Weighted cluster bounds for the spinless model with two repulsions on the triangular lattice at n = 2/5

Spinless fermions move on an infinite two-dimensional lattice. The bond vectors, in the lattice basis, are of two types:
  α: (1,0), (0,1), (1,1), with t = 1, V = 1
  β (farther pairs): (1,−1), (2,1), (1,2), with t = 0, V = 0.75
Each site has twelve bonds.

  H = Σ_bonds [−t T_ij + V n_i n_j],

with T_ij = c†_i c_j + h.c. and n_i = c†_i c_i. There are n = 2/5 fermions per site, and e is the ground-state energy per site. How well do clusters of 2 to 14 sites bound e from below?

Bounds are rounded outwards (lower ones down, upper ones up). Unless stated otherwise, gaps and percentages come from the printed numbers.

Single bonds. First write H as a sum of two-site operators h.
  α, 3 per cell: h = −T_12 + n_1 n_2. With N = 0 to 2 fermions the lowest levels are 0, −1 and 1.
  β, 3 per cell: h = 0.75 n_1 n_2. The levels are 0, 0 and 0.75.
The minima add, so e ≥ 3 × (−1) + 3 × (0) = −3.0000.

Upper bounds come from trial states. Uncorrelated sites, filled at random, have energy 0.84. A Hartree–Fock state with about equal densities on all sites gives e ≤ −0.2826. Separate strips holding 3/4 of the bonds, in matrix-product states of bond dimension 50, give e ≤ −0.1729. A gap is the distance from a lower bound to −0.2826, relative to the energy 0.84 + 0.2826 = 1.1226 gained over the uncorrelated sites.

Anderson's clusters. Averaging a ground state over the lattice's symmetries keeps its energy and gives equivalent terms equal means. So if a cluster operator h has the same total coefficient, for each type of term, as one cell of H − μ Σ n_i, then e − 0.4μ = ⟨h⟩, which is at least the lowest level λ of h over all sectors of particle number. Each bound has its own best μ, and a cluster's means refer to a mixture of the lowest states of h with the right density. The table gives the lower bound on e when each total is shared equally, and when the shares are optimized. Sites are named by position, so 10 is the site at (1,0).
row | sites | shape | bonds | largest sector | equal weights | optimized | gap | seconds
(a) | 00 01 10 | triangle | 2α 1β | 3 | −1.7529 | −1.6936 | 126% | <0.1
(b) | 00 01 10 11 | complete graph | 5α 1β | 6 | −0.9267 | −0.8689 | 52% | <0.1
(c) | 00 01 02 11 12 | seven triangles | 7α 2β | 10 | −1.0147 | −0.7954 | 46% | <0.1
(d) | 00 01 10 11 12 21 | twelve triangles | 9α 4β | 20 | −0.8079 | −0.6863 | 36% | 0.1
(e) | 00 01 02 11 12 22 | ten triangles | 9α 3β | 20 | −0.8365 | −0.7002 | 37% | <0.1
(f) | 00 01 10 11 12 21 22 | 20 triangles | 12α 6β | 35 | −0.7040 | −0.5902 | 27% | 0.1
(g) | 00 01 02 10 11 12 21 22 | 23 triangles | 14α 7β | 70 | −0.7692 | −0.5484 | 24% | 0.4
(h) | 00 01 02 11 12 21 22 23 | 20 triangles | 13α 7β | 70 | −0.8159 | −0.6231 | 30% | 0.2
(i) | 00 01 02 10 11 12 21 22 23 | 28 triangles | 16α 9β | 126 | −0.7415 | −0.5196 | 21% | 0.9
(j) | 00 01 02 10 11 12 13 21 22 23 | 36 triangles | 19α 11β | 252 | −0.6669 | −0.4997 | 19% | 0.5
(k) | 00 01 02 10 11 12 21 22 23 32 | 33 triangles | 18α 11β | 252 | −0.7622 | −0.5107 | 20% | 1
(l) | 00 01 02 10 11 12 13 21 22 23 32 33 | 49 triangles | 24α 15β | 924 | −0.6291 | −0.4619 | 16% | 1
(m) | 00 01 02 03 11 12 13 21 22 23 24 33 | 43 triangles | 22α 15β | 924 | −0.7279 | −0.4883 | 18% | 3
(n) | 00 01 02 10 11 12 13 20 21 22 23 31 32 33 | 62 triangles | 29α 19β | 3432 | −0.6119 | −0.4401 | 14% | 6
(o) | 01 02 10 11 12 13 21 22 23 31 32 33 34 43 | 58 triangles | 27α 20β | 3432 | −0.6598 | −0.4588 | 16% | 14
With equal weights (c), (g), (h), (i), (k), (m) and (o) each lose to some smaller cluster. Optimized, (f) with 7 sites beats every equal-weight row.

Number the sites as listed, from 1. Row (a) has bonds α 12 13, β 23. Its optimized weights, at μ = 4.77, round to
  h = −3(T_12 + T_13)/2 + 3(n_1 n_2 + n_1 n_3)/2 + 2.25 n_2 n_3 − 0.91 n_1 − 3.86(n_2 + n_3)/2.
With 0, 1, 2, … fermions the lowest levels are about 0.00, −3.602, −3.601, 0.48. The proved minimum gives e ≥ −3.6018 + 4.77 × 0.4 = −1.6938. A separate certificate, not shown, has less rounded coefficients, and its own minimum over all particle numbers gives −1.6936.

Row (c) has bonds α 12 14 23 24 25 35 45, β 15 34. Its optimized weights, at μ = 3.09, round to
  h = −1.02(T_12 + T_23)/2 − 0.73(T_14 + T_35)/2 − 0.78(T_24 + T_25)/2 − 0.47 T_45 + 0.23(n_1 n_4 + n_3 n_5)/2 + 1.55(n_2 n_4 + n_2 n_5)/2 + 1.22 n_4 n_5 + 2.25(n_1 n_5 + n_3 n_4)/2 − 0.37(n_1 + n_3)/2 − 0.54 n_2 − 2.18(n_4 + n_5)/2.
The levels are about 0.00, −2.031, −2.032, −1.78, −0.54, 2.16. The proved minimum gives e ≥ −2.0321 + 3.09 × 0.4 = −0.7961. A separate certificate with less rounded coefficients gives −0.7954.

Row (d) has bonds α 12 13 14 24 25 34 36 45 46, β 15 16 23 56. Its optimized weights, at μ = 3.6, round to
  h = −0.45(T_12 + T_13)/2 − 0.48 T_14 − 0.92(T_24 + T_34)/2 − 0.19(T_25 + T_36)/2 − 0.96(T_45 + T_46)/2 + 0.85(n_1 n_2 + n_1 n_3)/2 + 0.69 n_1 n_4 + 0.62(n_2 n_4 + n_3 n_4)/2 + 0.42(n_2 n_5 + n_3 n_6)/2 + 0.42(n_4 n_5 + n_4 n_6)/2 + 1.4(n_1 n_5 + n_1 n_6)/2 + 0.61 n_2 n_3 + 0.24 n_5 n_6 − 1.07 n_1 − 1.15(n_2 + n_3)/2 − 0.47 n_4 − 0.91(n_5 + n_6)/2.
The levels are about 0.00, −1.83, −2.127, −2.126, −1.85, −0.60, 1.65. The proved minimum gives e ≥ −2.1270 + 3.6 × 0.4 = −0.6870. A separate certificate with less rounded coefficients gives −0.6863.

Row (i) has bonds α 12 14 15 23 25 26 36 45 47 56 57 58 68 69 78 89, β 16 17 24 28 35 39 48 59 67. In its certificate, at μ = 3.63, h is the sum over rows of the coefficient times the average of the operators.
operators | equal share | mean at equal shares (uncertified) | optimized coefficient, rounded
T_ij on α bonds, total −3:
  T_12, T_78 | 1/8 | 0.46 | −0.02
  T_14, T_47 | 1/8 | 0.53 | −0.04
  T_15, T_57 | 1/8 | 0.37 | −0.97
  T_23, T_89 | 1/8 | 0.65 | −0.05
  T_25, T_58 | 1/8 | 0.25 | −0.91
  T_26, T_68 | 1/8 | 0.37 | −0.06
  T_36, T_69 | 1/8 | 0.47 | −0.07
  T_45 | 1/16 | 0.42 | −0.47
  T_56 | 1/16 | 0.17 | −0.41
n_i n_j on α bonds, total 3:
  n_1 n_2, n_7 n_8 | 1/8 | 0.12 | 0.12
  n_1 n_4, n_4 n_7 | 1/8 | 0.10 | 0.08
  n_1 n_5, n_5 n_7 | 1/8 | 0.06 | 0.45
  n_2 n_3, n_8 n_9 | 1/8 | 0.08 | 0.05
  n_2 n_5, n_5 n_8 | 1/8 | 0.06 | 0.92
  n_2 n_6, n_6 n_8 | 1/8 | 0.06 | 0.18
  n_3 n_6, n_6 n_9 | 1/8 | 0.09 | 0.16
  n_4 n_5 | 1/16 | 0.02 | 0.24
  n_5 n_6 | 1/16 | 0.05 | 0.8
n_i n_j on β bonds, total 2.25:
  n_1 n_6, n_6 n_7 | 2/9 | 0.12 | 0.22
  n_1 n_7 | 1/9 | 0.22 | 0.07
  n_2 n_4, n_4 n_8 | 2/9 | 0.11 | 0.16
  n_2 n_8 | 1/9 | 0.10 | 0.07
  n_3 n_5, n_5 n_9 | 2/9 | 0.10 | 1.62
  n_3 n_9 | 1/9 | 0.25 | 0.11
n_i, total −3.63:
  n_1, n_7 | 2/9 | 0.49 | −0.38
  n_2, n_8 | 2/9 | 0.36 | −0.62
  n_3, n_9 | 2/9 | 0.54 | −0.8
  n_4 | 1/9 | 0.35 | −0.2
  n_5 | 1/9 | 0.19 | −1.1
  n_6 | 1/9 | 0.26 | −0.53
The levels are about 0.00, −1.91, −1.968, −1.971, −1.973, −1.977, −1.983, −1.90, −1.74, 1.62. The proved minimum gives e ≥ −1.9833 + 3.63 × 0.4 = −0.5313. A separate certificate with less rounded coefficients gives −0.5196. Equal weights let ⟨T_23⟩ exceed ⟨T_56⟩ by 0.48, and the optimum brings both to about 0.39.

Reweighting (i) gains 0.2219, or 48% of its gap at equal weights. By the unrounded bounds of separate runs, reweighting only T_ij gives 62% of that gain, only n_i gives 41% and only n_i n_j gives 28%. Reweighting all but T_ij gives 66%, all but n_i gives 83% and all but n_i n_j gives 76%.

The gap 0.2370 of (i) splits among the terms of H by the difference of their uncertified means:
term | coefficient per site | mean in the bound | in the best trial state | part of the gap
T_ij on α bonds | −3 | 0.3917 | 0.3441 | 0.143
n_i n_j on α bonds | 3 | 0.1180 | 0.1304 | 0.037
n_i n_j on β bonds | 2.25 | 0.1340 | 0.1594 | 0.057

Result: −0.4401 ≤ e ≤ −0.2826, a gap of 14%. The lower bound comes from row (n), by a separate certificate that is not shown.